A Peierls distortion of the Hubbard model on the ladder with unequal legs at n = 1

Spin-½ electrons move on an infinite one-dimensional lattice with sites A, B, C and D in each cell. Each cell's bonds, with the far end's cell offset in brackets, are of three types:
  α (one leg): A–C, C–A(1), with t = 1
  β (the other leg): B–D, D–B(1), with t = 0.3
  γ (rungs): A–B, C–D, with t = 0.5
Each site has three bonds.

  H = −Σ_bonds t T_ij + Σ_sites (U/2) q_i²,

with T_ij = Σ_σ (c†_iσ c_jσ + h.c.) and q_i = n_i − 1. Here U = 4. There is n = 1 electron per site, and e is the ground-state energy per site. A static distortion multiplies t by 1 + u on A–C, and by 1 − u on C–A(1), at an elastic cost Ku² per site, with |u| ≤ 1. For which K does the minimum of Φ = e(u) + Ku² provably lie at u ≠ 0, and where?

Bounds on e, Φ and |u| are rounded outwards (lower ones down, upper ones up), and the limits on K down. Gaps come from the printed numbers.

Lower bounds come from Anderson's argument. In a symmetry-averaged state equivalent terms have equal means, so one cell of H has the same mean as any cluster operator h with the same total coefficient for each type of term. That mean is at least the lowest level of h over all particle numbers, or the sum of these if several clusters share h. The equivalent sites are A ~ C and B ~ D. At u ≠ 0 only the symmetries that keep the distortion count, so some types split. The coefficients are optimized on the sites A0 C0 D0 A1 (I) and B0 C0 D0 B1 (II), and then on A0 B0 C0 D0 A1 B1 C1 D1, there with T_ij and S_i·S_j allowed on further pairs (S_i the spin at i), in 9 s a point. Sites are named by position, so B1 is site B of cell 1. Upper bounds are from matrix-product states of bond dimension up to 56. The gap between the two is given relative to the energy 0.3570 that the undistorted trial state gains over uncorrelated sites, filled at random so as to minimize just the on-site terms. These have energy 0.

At u = 0, with sites numbered from 1 as listed, the coefficients on four sites round to
  h on I = −2(T_12 + T_24)/2 − 0.73 T_23 + 0.29(q_1² + q_4²)/2 + 3.74 q_2² + 0.78 q_3².
  h on II = −0.6(T_13 + T_34)/2 − 0.27 T_23 − 0.03 q_2² + 0.51(q_1² + q_4²)/2 + 2.71 q_3².
With 0, 1, 2, … electrons the lowest levels are about 4.81, 0.45, −1.08, −1.56, −1.651, −1.56, −1.08, 0.45, 4.81 on I; 3.19, 0.38, −0.06, −0.267, −0.265, −0.267, −0.06, 0.38, 3.19 on II. The proved minima give e ≥ [−1.6510 − 0.2666]/4 = −0.4794. A separate certificate, not shown, has less rounded coefficients, and its own minima over all particle numbers give −0.4792.

At u = 0.5, the coefficients on four sites round to
  h on I = −1.5 T_12 − 0.5 T_24 − 0.72 T_23 + 0.88 q_1² + 3.16 q_2² − 0.01 q_4² + 0.53 q_3².
  h on II = −0.3 T_13 − 0.3 T_34 − 0.28 T_23 − 0.03 q_2² + 0.27 q_1² + 2.93 q_3² + 0.27 q_4².
The levels are about 4.56, 0.49, −1.47, −1.913, −1.917, −1.913, −1.47, 0.49, 4.56 on I; 3.44, 0.42, −0.03, −0.252, −0.251, −0.252, −0.03, 0.42, 3.44 on II. The proved minima give e ≥ [−1.9173 − 0.2516]/4 ≥ −0.5423. A separate certificate with less rounded coefficients gives −0.5420.

The table's other lower bounds, including all those on 8 sites, come from separate certificates that are not shown. Unless stated otherwise, what follows uses the better lower bound in each row.
u | lower bound, 4 sites | lower bound, 8 sites | upper bound | gap
0 | −0.4792 | −0.4042 | −0.3570 | 13%
0.1 | −0.4802 | −0.4084 | – | –
0.2 | −0.4862 | −0.4196 | −0.3847 | 9.8%
0.3 | −0.4989 | −0.4372 | −0.4108 | 7.4%
0.4 | −0.5178 | −0.4602 | −0.4410 | 5.4%
0.5 | −0.5420 | −0.4877 | −0.4743 | 3.8%
0.6 | −0.5707 | −0.5190 | −0.5101 | 2.5%
0.8 | −0.6396 | −0.5916 | −0.5884 | 0.90%
1 | −0.7208 | −0.6755 | – | –

The lattice distorts if some trial state has Φ below the lower bound at u = 0:
  u = 0.2: −0.3847 is too high
  u = 0.3: (−0.4042 + 0.4108)/0.3² proves it for K < 0.073
  u = 0.4: (−0.4042 + 0.4410)/0.4² proves it for K < 0.230
  u = 0.5: (−0.4042 + 0.4743)/0.5² proves it for K < 0.280
  u = 0.6: (−0.4042 + 0.5101)/0.6² proves it for K < 0.294
  u = 0.8: (−0.4042 + 0.5884)/0.8² proves it for K < 0.287
So u ≠ 0 for every K < 0.294. The bound from four sites would reach K < 0.170. If the trial energy at u = 0 were exact, the limit would be 0.692.

A symmetry reverses u, and e is concave in u since H is linear in it. So between grid points e lies above the chords of the lower bounds. At K = 0.24 the best trial state has Φ ≤ −0.5884 + 0.24 × 0.8² ≤ −0.4348.
range of u | slope of the chord | Φ is at least | verdict
0 to 0.1 | −0.042 | −0.4061 | excluded
0.1 to 0.2 | −0.112 | −0.4100 | excluded
0.2 to 0.3 | −0.176 | −0.4156 | excluded
0.3 to 0.4 | −0.23 | −0.4218 | excluded
0.4 to 0.5 | −0.275 | −0.4277 | excluded
0.5 to 0.6 | −0.313 | −0.4326 | excluded
0.6 to 0.8 | −0.363 | −0.4385 | possible
0.8 to 1 | −0.4195 | −0.4394 | possible
Solving for the crossings, and rounding outwards, leaves 0.63 ≤ |u| ≤ 1.

At K = 0.16, u = 0.8 gives Φ ≤ −0.4860, which leaves 0.77 ≤ |u| ≤ 1. At K = 0.5, u = 0.3 gives Φ ≤ −0.3658, which leaves |u| ≤ 0.49. At K = 1, u = 0 gives Φ ≤ −0.3570, which leaves |u| ≤ 0.28.